Bose–Bose mixture on the four-dimensional hypercubic lattice at filling 1 + 1

Each site of the infinite four-dimensional hypercubic lattice holds any number of bosons a and b, with n = n_a + n_b. A site has 8 neighbours.
H = −Σ_⟨ij⟩ K_ij + Σ u_i, with K_ij = a_i†a_j + b_i†b_j + h.c. and u = (5/2)n_a(n_a − 1) + 5n_b(n_b − 1) + 10n_a n_b.
Bound e, the lowest energy per site at mean density ⟨n_a⟩ = 1 and ⟨n_b⟩ = 1.

Bounds and percentage ranges are rounded outwards (lower ends down, upper ends up). Gaps and other percentages come from the printed numbers.

Anderson's bound writes H as a sum of overlapping cluster Hamiltonians h, each at least its lowest level. A chemical potential handles the density: replacing u by v = u − 2.39n_a − 5.86n_b shifts e by −8.25. Each h conserves N = Σ n, so small N can be diagonalized (levels at or near the minimum are rounded down, to certified floors). For the tail of large N, h is bounded by a sum of one-site floors, since ±K_ij ≤ n_i + n_j, and minimizing over the composition gives u ≥ (5/2)n² − (5/2)n_a − 5n_b. Of the coefficients of n_a and n_b, the lower is used for n.
A bond has h = −K₁₂ + (1/8)(v₁ + v₂). On |ab, ab⟩, |a², b²⟩, |ab², a⟩, |a²b, b⟩, |a²b², 0⟩ (symmetrized) it is [7/16, 0, −2, −2, 0; 0, −3/16, −√2, −√2, 0; −2, −√2, 27/16, 0, −√2; −2, −√2, 0, 17/16, −√2; 0, 0, −√2, −√2, 77/16]. For N = 0…6 the lowest levels, with their (N_a, N_b), are 0, −1.733 (0, 1), −2.935 (0, 2), −3.537 (0, 3), −3.5365 (0, 4), −3.536 (5, 0), −3.334 (6, 0), and none is below −2.826 from there to N = 13. For whole n the floor is 0.3125n² − 2.3575n ≥ 2n − 15.19 on each end, so h ≥ 2N − 30.38, which is at least −2.38 from N = 14 on. So e ≥ 8.25 + 4 × (−3.537) ≥ −5.898.

Trial states bound e from above. The best Gutzwiller product of one-site states that was found without phase separation has probabilities P(0), P(1), … ≈ 0.034, 0.266, 0.427, 0.219, 0.048, 0.006, <0.001, … with |⟨a⟩| = 0.95 and |⟨b⟩| = 0.93. From its unrounded amplitudes, on-site energy 11.886 and hopping −14.149 give e ≤ −2.263. Products of clusters of 2 sites, holding 1/8 of the bonds, give −2.279. Separating the species, each at density 2, in a cluster product, gives 1/2 × (−7.5044) + 1/2 × (−0.2358), or e ≤ −3.870.

In the table, a cluster's bonds first have equal weights within a class, each with its share of its ends. Then each u, n_a, n_b and bond gets its own weight. The chemical potential is optimized for every entry. Sectors up to the listed N are certified one by one, on symmetric states, which hold the lowest level by Perron–Frobenius. Gaps from the reweighted bounds to −3.870 are relative to T = 14.7, the size of the hopping energy in the phase-separated state.
clusters | sites | N ≤ | states in the largest sector | e ≥ (equal) | e ≥ (reweighted) | gap | seconds
bonds | 2 | 18 | 50 | −5.896 | −5.896 | 14% | 0.4
pairs of adjacent bonds | 3 | 27 | 6328 | −5.384 | −5.349 | 10% | 44

Once averaged over the lattice's symmetries, a state has the same ⟨n⟩, ⟨u⟩ and ⟨K⟩ throughout each class, and reweighting exploits that. The optimum of the equally weighted pairs of adjacent bonds has these uncertified averages:
part | averages | its best share of the class's u or K
α: 1 site of degree 2 | ⟨n⟩ = 2.02, ⟨u⟩ = 10.22 | 0.65
β: 2 sites of degree 1 | ⟨n⟩ = 1.98, ⟨u⟩ = 9.30 | 0.35
2 bonds α–β | ⟨K⟩ = 3.79 | 1.00
After reweighting, ⟨u⟩ = 9.78 on sites and ⟨K⟩ = 3.78 on bonds. Leaving the weights of n or of u unoptimized gives −5.376 or −5.380. With all weights free, also making equivalent sites agree on every P(n) up to n = 5 adds nothing visible. At the reweighted optimum (−5.349) the 3-site cluster has N = 5, 7 and 8 with weights 0.59, 0.21 and 0.19 (other N have weight 0.01). Thus −5.349 ≤ e ≤ −3.870, and the Gutzwiller bound is too high by 10% to 21% of T.

With the hopping scaled by s, using reweighted bonds:
s | e ≥ | Gutzwiller e ≤
1/4 | 5.170 | 6.859
1/2 | 1.649 | 4.369
3/4 | −2.076 | 1.189
5/4 | −9.767 | −5.860
3/2 | −13.671 | −9.547
2 | −21.536 | −17.084
As e is concave in s, the true hopping energy at s = 1 is at least (−21.536 + 3.87)/1 = −17.666 and at most (−3.87 − 5.17)/0.75 < −12.053.